One biased qubit and one mode with transverse coupling

With Pauli matrices X, Y, Z and an untruncated oscillator a, in units of a's quantum,
H = 0.5X + 1.5Z + a†a + 0.5X(a + a†).
Bound the ground energy E from below, by sums of squares and by constraints on the ground state's moments.

Bounds are rounded outwards (lower ones down, upper ones up). Gaps and percentages come from the printed numbers, unless stated otherwise.

H is real. A Ritz state with up to 6 quanta gives E ≤ −1.66628801, which is S ≈ 0.0851 below the uncoupled level at −1.58114. Dropping the square A†A with A = 0.5X + a leaves −0.25 + 0.5X + 1.5Z, so E ≥ −1.8312, a gap of 1.9 S.

Any other squares A†A may be dropped too, if what remains acts on the qubit alone. Letting A combine a, a† and qubit operators of the same symmetry gives −1.6686, closing 99% of that gap. Further terms in A, the best pair first, with the runners-up in brackets:
Za and Za†: −1.66691, 99.6% closed (in their place, the pair with Xa would reach about −1.66745 and that with iYa −1.66857).
Xa and Xa†: −1.666336, 99.97% closed (in their place, the pair with iYa would reach about −1.666336).

Pruned and rounded, such a certificate is H = R + Σ Qᵢⱼvᵢ†vⱼ, with Q positive semidefinite and given by its lower triangle:
v = (X, iY, Z, a, a†, Xa, Za),
Q = [0.725; −0.75, 0.81; −0.231, 0.25, 0.096; 0.181, −0.091, 0.033, 0.511; 0.161, −0.172, −0.061, 0, 0.041; 0.014, −0.028, 0.003, 0, 0, 0.015; −0.078, 0.158, −0.014, 0, 0, −0.078, 0.433].
Expanding reproduces H's terms with oscillators, here up to adjoints:
Xa: 0.181 + 0.161 + 0.158 = 0.5
a†a: 0.511 + 0.041 + 0.015 + 0.433 = 1
a: 0.014 − 0.014 = 0
iYa: 0.078 + 0.091 − 0.172 + 0.003 = 0
Za: 0.028 + 0.033 − 0.061 = 0
What remains is R = −1.672, so E ≥ −1.672. This short version closes 97% of the first gap.

Allowing every A that is linear in the oscillator is the same as minimizing ⟨H⟩ over moments of degree 2 with all ⟨A†A⟩ ≥ 0, and gives −1.666336. An eigenstate also has ⟨[H, O]⟩ = 0, which that optimum violates. Of the most violated cases, these four gain most, with shares from unrounded bounds:
[H, Xa²] = −a − 2Xa² + 3iYa² has the mean −0.0023. Imposed alone, it closes 1.1% of what is left.
[H, Za] = −0.5iY − iYa − Za − i(Ya² + Ya†a) has the mean 5.8e-4. Imposed alone, it closes under 1% of what is left.
[H, iYa] = −0.5Z + 3Xa − iYa − Za − Za² − Za†a has the mean 8.2e-4. Imposed alone, it closes under 1% of what is left.
[H, Xa] = −0.5 − Xa + 3iYa has the mean 5.4e-4. Imposed alone, it closes under 1% of what is left.
A ground state has ⟨O†[H, O]⟩ ≥ 0 as well, since O cannot lower its energy. One case limits the fourth moment:
O = a²: ⟨Xa†²a + 2a†²a²⟩ ≤ 0.

In the table O runs over the products whose commutator fits the degree, and ⟨Oᵢ†[H, Oⱼ]⟩ is a positive matrix.
constraints | moments | lower bound | gap/S | time
degree 2: squares | 13 | −1.666336 | 5.6e-4 | 10 ms
and [H, O] | 13 | −1.666311 | 2.7e-4 | 20 ms
and O†[H, O] | 13 | −1.666311 | 2.7e-4 | 20 ms
degree 4: squares alone | 32 | −1.666336 | 5.6e-4 | 20 ms
and O†[H, O] for O = a² | 32 | −1.66628853 | 6.1e-6 | 20 ms
and [H, O] | 32 | −1.66628835 | 4.0e-6 | 30 ms
and O†[H, O] | 32 | −1.66628803* | 2.4e-7 | 30 ms
*Proved, but the solver was too inaccurate to tell whether these constraints give more.
Squares of degree 4 alone gain nothing, as their quartic terms cannot cancel. The solver's residuals are bounded with the ground state's ‖aᵏψ‖ ≤ 0.5ᵏ, which follows from taking those powers for O. Maximizing ⟨H⟩ under the last row's constraints gives E ≤ −1.6662880 with no trial state.

With ⟨H⟩ held below the Ritz bound, the sixth row encloses these moments of the equal mixture of ground states:
moment | first row's optimum (uncertified) | proved
⟨X⟩ | −0.385 | [−0.3850, −0.3849]
⟨Z⟩ | −0.895 | [−0.8954, −0.8953]
⟨Xa⟩ | −0.184 | [−0.1837, −0.1836]
⟨a²⟩ | 0.092 | [0.0918, 0.0919]
⟨a†a⟩ | 0.053 | [0.0528, 0.0529]